Building Bazley's bound for ¹Σ⁺, ³Σ⁺ and ³Π in OLi⁹⁺ at R = 0.3 bohr

Two electrons move in the continuum around fixed nuclei: O and Li are a distance R apart, where R = 0.3. In atomic units Ĥ = h₁ + h₂ + 1/r₁₂, with h = −∇²/2 − 8/r_O − 3/r_Li. Energies omit the nuclear repulsion, 24/0.3 = 80. The point group is C∞v, of whose rotations about the z axis only multiples of 45° are used to sort the states. In each of the sectors ¹Σ⁺ (totally symmetric), ³Σ⁺ and ³Π (transforming like x), the levels are E₀ ≤ E₁ ≤ …, with each multiplet counted once. Which configurations carry the lower bound on E₀?

Bounds are rounded outwards (lower ones down, upper ones up). Gaps and percentages come from the printed numbers.

The states of h below −3.1 are counted by the eigenvalues above 1 of its Birman–Schwinger kernel. Expanding that in 1300 Sturmians, with a bound on the rest, shows that eigenvalue number 31 is at most 0.906, so there are only 30: 10×σ + 6×π + 3×δ + φ. Gaussian orbitals |i⟩ approximate those, and 5×σ + 3×π + δ more, marked °, allow for correlation. Bounds on their residuals prove h ≥ Σ eᵢ|i⟩⟨i| − 3.1(1 − P), where P projects on all 43. These are the main ones used below, with their radius about the centre of charge, their mean inverse distance from each kind of centre (which shows where they sit) and their e:

orbital | √⟨r²⟩ | ⟨1/r_O⟩ | ⟨1/r_Li⟩ | e
1σ | 0.219 | 7.98 | 3.62 | −42.236
2σ | 0.448 | 3.06 | 4.07 | −17.595
1π | 0.549 | 2.42 | 2.14 | −13.798
3σ | 0.708 | 2.25 | 1.59 | −12.386
4σ | 1.1 | 1.28 | 1.50 | −7.297
2π | 1.0 | 1.24 | 1.26 | −6.796
3π | 1.3 | 1.12 | 1.04 | −6.329
6σ | 1.5 | 1.06 | 0.85 | −5.862
7σ | 2.1 | 0.71 | 0.79 | −4.005
6π | 2.3 | 0.65 | 0.61 | −3.615
10σ | 2.6 | 0.62 | 0.52 | −3.408
11σ° | 1.2 | 1.94 | 3.02 | −1.076
7π° | 1.4 | 1.66 | 1.44 | −1.020
12σ° | 1.3 | 1.97 | 1.42 | −0.609
14σ° | 0.37 | 5.67 | 4.34 | 20.679
9π° | 0.38 | 5.94 | 3.02 | 20.861
15σ° | 0.34 | 13.10 | 3.36 | 30.901

Without repulsion a configuration has its bare energy, the sum of its e. A state with an electron outside P is only known to lie above −42.236 − 3.1 = −45.336, a ceiling on every bound from these orbitals. Bazley's projection restores part of the repulsion: by Cauchy–Schwarz, 1/r₁₂ is at least the operator that is (Q r₁₂ Q)⁻¹ on a set Q of configurations and 0 elsewhere, so that replacement lowers every level. A bound is set either by an eigenvalue of the matrix inside Q or by something left outside. Q starts from the lowest configuration. Each later step adds the lowest one outside if that holds the bound down, and otherwise the one that gains most at that step. The first few give a certificate: with their bare energies D on a diagonal and a rounded matrix M ≥ Q r₁₂ Q, completing squares in D + M⁻¹ − x leaves as many negative ones as there are eigenvalues below x. That is done with the exact M⁻¹ and shown rounded, without terms under 0.0005, and rounding M and x can leave it a little below the table's row for the same configurations. The conclusions use each table's last row, and not these short certificates.

¹Σ⁺ has 15·16/2 (σ⊗σ) + 9·10/2 (π⊗π) + 4·5/2 (δ⊗δ) + 1·2/2 (φ⊗φ) = 176 configurations. From above, 128 correlated Gaussians give −79.5726, which leaves 4.8994 to recover from bare (1σ)².

added to Q | its bare energy | bound set by | E₀ ≥ | recovered
(1σ)² | −42.236 − 42.236 = −84.472 | Q's matrix | −80.756 | 75.8%
1σ 3σ | −42.236 − 12.386 = −54.622 | Q's matrix | −80.655 | 77.9%
1σ 15σ° | −42.236 + 30.901 = −11.335 | Q's matrix | −80.569 | 79.7%
1σ 2σ | −42.236 − 17.595 = −59.831 | Q's matrix | −80.513 | 80.8%
1σ 12σ° | −42.236 − 0.609 = −42.845 | Q's matrix | −80.471 | 81.7%
1σ 6σ | −42.236 − 5.862 = −48.098 | Q's matrix | −80.416 | 82.8%
1σ 10σ | −42.236 − 3.408 = −45.644 | Q's matrix | −80.361 | 83.9%
all 176 |  | Q's matrix | −79.894 | 93.4%

For the first three, with x = −80.583:

rows of M | rows of M⁻¹, to four decimals | diagonal of D + M⁻¹ − x
0.270  −0.071  −0.038 | 3.9018  0.4543  0.5590 | 0.0128
−0.071  0.664  −0.044 | 0.4543  1.5736  0.2874 | 27.5346
−0.038  −0.044  0.301 | 0.5590  0.2874  3.4348 | 72.6828

The quadratic form is about 72.683(v₃ + 0.008v₁ + 0.004v₂)² + 27.534(v₂ + 0.016v₁)² + 0.0011v₁². Outside Q nothing is below 1σ 2σ at −59.831, so E₀ ≥ −80.583, against the table's −80.569.

³Σ⁺ has 15·14/2 (σ⊗σ) + 9·8/2 (π⊗π) + 4·3/2 (δ⊗δ) = 147 configurations. From above, 256 correlated Gaussians give −57.5302, which leaves 2.3008 to recover from bare 1σ 2σ.

added to Q | its bare energy | bound set by | E₀ ≥ | recovered
1σ 2σ | −42.236 − 17.595 = −59.831 | Q's matrix | −57.848 | 86.2%
1σ 4σ | −42.236 − 7.297 = −49.533 | Q's matrix | −57.803 | 88.1%
1σ 11σ° | −42.236 − 1.076 = −43.312 | Q's matrix | −57.778 | 89.2%
1σ 7σ | −42.236 − 4.005 = −46.241 | Q's matrix | −57.748 | 90.5%
2σ 3σ | −17.595 − 12.386 = −29.981 | Q's matrix | −57.727 | 91.4%
1σ 14σ° | −42.236 + 20.679 = −21.557 | Q's matrix | −57.708 | 92.3%
2σ 14σ° | −17.595 + 20.679 = 3.084 | Q's matrix | −57.694 | 92.9%
all 147 |  | Q's matrix | −57.561 | 98.7%

For the first three, with x = −57.782:

rows of M | rows of M⁻¹, to four decimals | diagonal of D + M⁻¹ − x
0.505  −0.116  −0.063 | 2.0582  0.2445  0.1747 | 0.0092
−0.116  1.097  −0.169 | 0.2445  0.9655  0.1824 | 9.2145
−0.063  −0.169  0.979 | 0.1747  0.1824  1.0642 | 15.5342

The quadratic form is about 15.534(v₃ + 0.011v₁ + 0.012v₂)² + 9.212(v₂ + 0.026v₁)² + 0.0008v₁². Outside Q nothing is below 1σ 3σ at −54.622, so E₀ ≥ −57.782, against the table's −57.778.

³Π has 15·9 (σ⊗π) + 9·4 (π⊗δ) + 4·1 (δ⊗φ) = 175 configurations. From above, 256 correlated Gaussians give −53.9596, which leaves 2.0744 to recover from bare 1σ 1π.

added to Q | its bare energy | bound set by | E₀ ≥ | recovered
1σ 1π | −42.236 − 13.798 = −56.034 | Q's matrix | −54.256 | 85.7%
1σ 3π | −42.236 − 6.329 = −48.565 | Q's matrix | −54.201 | 88.4%
1σ 7π° | −42.236 − 1.020 = −43.256 | Q's matrix | −54.173 | 89.7%
1σ 6π | −42.236 − 3.615 = −45.851 | Q's matrix | −54.135 | 91.5%
1σ 9π° | −42.236 + 20.861 = −21.375 | Q's matrix | −54.114 | 92.6%
1π 3σ | −13.798 − 12.386 = −26.184 | Q's matrix | −54.098 | 93.3%
3σ 9π° | −12.386 + 20.861 = 8.475 | Q's matrix | −54.094 | 93.5%
all 175 |  | Q's matrix | −53.985 | 98.8%

For the first three, with x = −54.177:

rows of M | rows of M⁻¹, to four decimals | diagonal of D + M⁻¹ − x
0.563  −0.154  −0.075 | 1.8715  0.2634  0.1743 | 0.0145
−0.154  1.226  −0.199 | 0.2634  0.8773  0.1757 | 6.4893
−0.075  −0.199  1.106 | 0.1743  0.1757  0.9476 | 11.8686

The quadratic form is about 11.869(v₃ + 0.015v₁ + 0.015v₂)² + 6.487(v₂ + 0.040v₁)² + 0.0014v₁². Outside Q nothing is below 1σ 2π at −49.032, so E₀ ≥ −54.177, against the table's −54.173.

Taking out of the full Q every configuration with an orbital of one symmetry lowers the bounds by:

orbitals | ¹Σ⁺ | ³Σ⁺ | ³Π
σ | 4.578 (to bare (1σ)²) | 2.270 (to bare 1σ 2σ) | 2.049 (to bare 1σ 1π)
π | 0.167 | 0.027 | 2.049 (to bare 1σ 1π)
δ | 0.003 | under 0.001 | 0.026
φ | under 0.001 | unused | under 0.001

The full bounds took 24 s. In the vector that attains each (uncertified), the slack comes from the projected repulsion and from replacing h by e. Those two parts reach from the unrounded bound up to that vector's own true energy, and so need not add up to the gap to the Gaussians' upper bound. That gap is also given relative to the ionization energy (the ion's ground energy, from a separate trial function, less this level's upper bound: −42.232 + 79.572 = 37.340 for ¹Σ⁺, −42.232 + 57.530 = 15.298 for ³Σ⁺, −42.232 + 53.959 = 11.727 for ³Π).

sector | leading weights | true − projected repulsion | ⟨h₁ + h₂⟩ − bare | gap
¹Σ⁺ | (1σ)² 0.997, 1σ 3σ 0.00084, 1σ 2σ 0.00059 | 4.8118 − 4.4881 = 0.3237 | 0.0123 | 0.3214 (0.86%)
³Σ⁺ | 1σ 2σ 0.996, 1σ 4σ 0.0015, 1σ 3σ 0.00053 | 2.2550 − 2.2302 = 0.0248 | 0.0103 | 0.0308 (0.20%)
³Π | 1σ 1π 0.994, 1σ 3π 0.0036, 1σ 7π° 0.00074 | 2.0177 − 1.9969 = 0.0208 | 0.0076 | 0.0254 (0.22%)